Bound states of a waveguide junction with four leads

· · A · B · ↑ · ↑
· C D E F G H I J
← K L M · N · O ·
· · P · · · · · ·
· Q R · · · · · ·
← S · · · · · · ·

The lettered columns are 3, 3, 5, 4, 3, 5, 4 and 3 wide, and the rows, from the top, 3, 3, 3, 4, 3 and 4 high. Each arrow continues its row or column to infinity. With hard walls, bound the eigenvalues λₙ of −∇² below the continuum.

Bounds are rounded outwards (lower ones down, upper ones up). Gaps and binding energies come from the printed numbers.

The leads are 3, 4 and 5 wide, so the continuum's edge is π²/25 = 0.3947842. Hersch's method gives each shared border its own number p, and adds p∫ψ² over that border to the energy on one side and −p∫ψ² on the other, which changes nothing in total. Each piece then separates into intervals with these Robin coefficients at their ends (∞ at walls), and λ₁ is at least the lowest piece's level. The table gives each interval's two coefficients and its ground state, with rounded constants and coordinates measured within the piece, and adds up the exact levels, each rounded down.

piece | x ends: ground state | y ends: ground state | level ≥
A | (∞, ∞): sin(πx/3) | (−0.91, ∞): sinh(0.902(3−y)) | 1.096 − 0.814 = 0.282
B | (∞, ∞): sin(πx/4) | (−0.61, ∞): sinh(0.572(3−y)) | 0.616 − 0.327 = 0.289
C | (∞, −0.28): sin(0.227x) | (−0.06, ∞): sin(0.482(3−y)) | 0.051 + 0.232 = 0.283
D | (0.28, 0.17): cos(0.364x − 0.66) | (−0.01, 0.91): sin(0.382(3−y) + 0.40) | 0.132 + 0.146 = 0.278
E | (−0.17, 0.53): sinh(0.107(5−x) + 0.20) | (0.03, ∞): sin(0.542(3−y)) | −0.012 + 0.293 = 0.281
F | (−0.53, 0.6): sinh(0.529(4−x) + 1.4) | (∞, 0.61): sin(0.751y) | −0.280 + 0.563 = 0.283
G | (−0.6, 0.42): cosh(0.606(3−x) + 0.85) | (0.91, ∞): sin(0.806(3−y)) | −0.367 + 0.649 = 0.282
H | (−0.42, 0.53): sinh(0.418(5−x) + 1.1) | (∞, 0.34): sin(0.678y) | −0.176 + 0.460 = 0.284
I | (−0.53, 0.63): sinh(0.529(4−x) + 1.2) | (0.61, ∞): sin(0.751(3−y)) | −0.280 + 0.563 = 0.283
J | (−0.63, ∞): sinh(0.596(3−x)) | (∞, 0.9): sin(0.804y) | −0.355 + 0.646 = 0.291
K | (0.9, −0.28): sinh(0.168x + 0.19) | (∞, 0.06): sin(0.559y) | −0.029 + 0.312 = 0.283
L | (0.28, 0.15): cos(0.355x − 0.67) | (0.9, 0.01): sin(0.394y + 0.41) | 0.126 + 0.155 = 0.281
M | (−0.15, ∞): sin(0.169(5−x)) | (∞, −0.03): sin(0.504y) | 0.028 + 0.253 = 0.281
N | (∞, ∞): sin(πx/3) | (∞, −0.91): sinh(0.902y) | 1.096 − 0.814 = 0.282
O | (∞, ∞): sin(πx/4) | (∞, −0.61): sinh(0.572y) | 0.616 − 0.327 = 0.289
P | (∞, ∞): sin(πx/3) | (0.56, −0.9): cosh(0.900y + 0.73) | 1.096 − 0.811 = 0.285
Q | (∞, −0.56): sinh(0.510x) | (0.54, ∞): sin(0.735(3−y)) | −0.260 + 0.539 = 0.279
R | (0.56, ∞): sin(0.740(3−x)) | (∞, −0.56): sinh(0.510y) | 0.547 − 0.260 = 0.287
S | (0.58, ∞): sin(0.744(3−x)) | (∞, −0.54): sinh(0.524y) | 0.553 − 0.275 = 0.278

The lead at S, with p = −0.58, has π²/16 − 0.58² ≥ 0.280, the leads at J and K, with p = −0.9, have π²/9 − 0.9² ≥ 0.286 and the lead at H, with p = −0.34, has π²/25 − 0.34² ≥ 0.279. So λ₁ ≥ 0.278.

Cutting off a lead 1.5 widths down with a Robin wall of coefficient κ leaves a tail that costs at least its threshold minus κ². So λₙ is at least the smaller of that and the cut region's n-th level, which finite elements bound by Lehmann–Goerisch. The same functions, with tails that decay at the rate κ, give upper bounds. Binding is the edge minus the upper bound.

n | widest lead's κ | lower | upper | binding/edge | gap/binding
1 | 0.3021 | 0.303450 | 0.303456 | 23.1% | 0.0066%

Neumann cuts at the arrows' tails (Robin ones in narrower leads) leave level 2 at or above 0.4879, so exactly one level lies below the edge. The maps give the trial probabilities in percent (uncertified).

n = 1, with under 1% in the leads:
 ·  1  · <1  ·  ·  ·  ·
 6 26 16 <1 <1 <1 <1 <1
 7 27 16  · <1  · <1  ·
 ·  1  ·  ·  ·  ·  ·  ·
<1 <1  ·  ·  ·  ·  ·  ·
<1  ·  ·  ·  ·  ·  ·  ·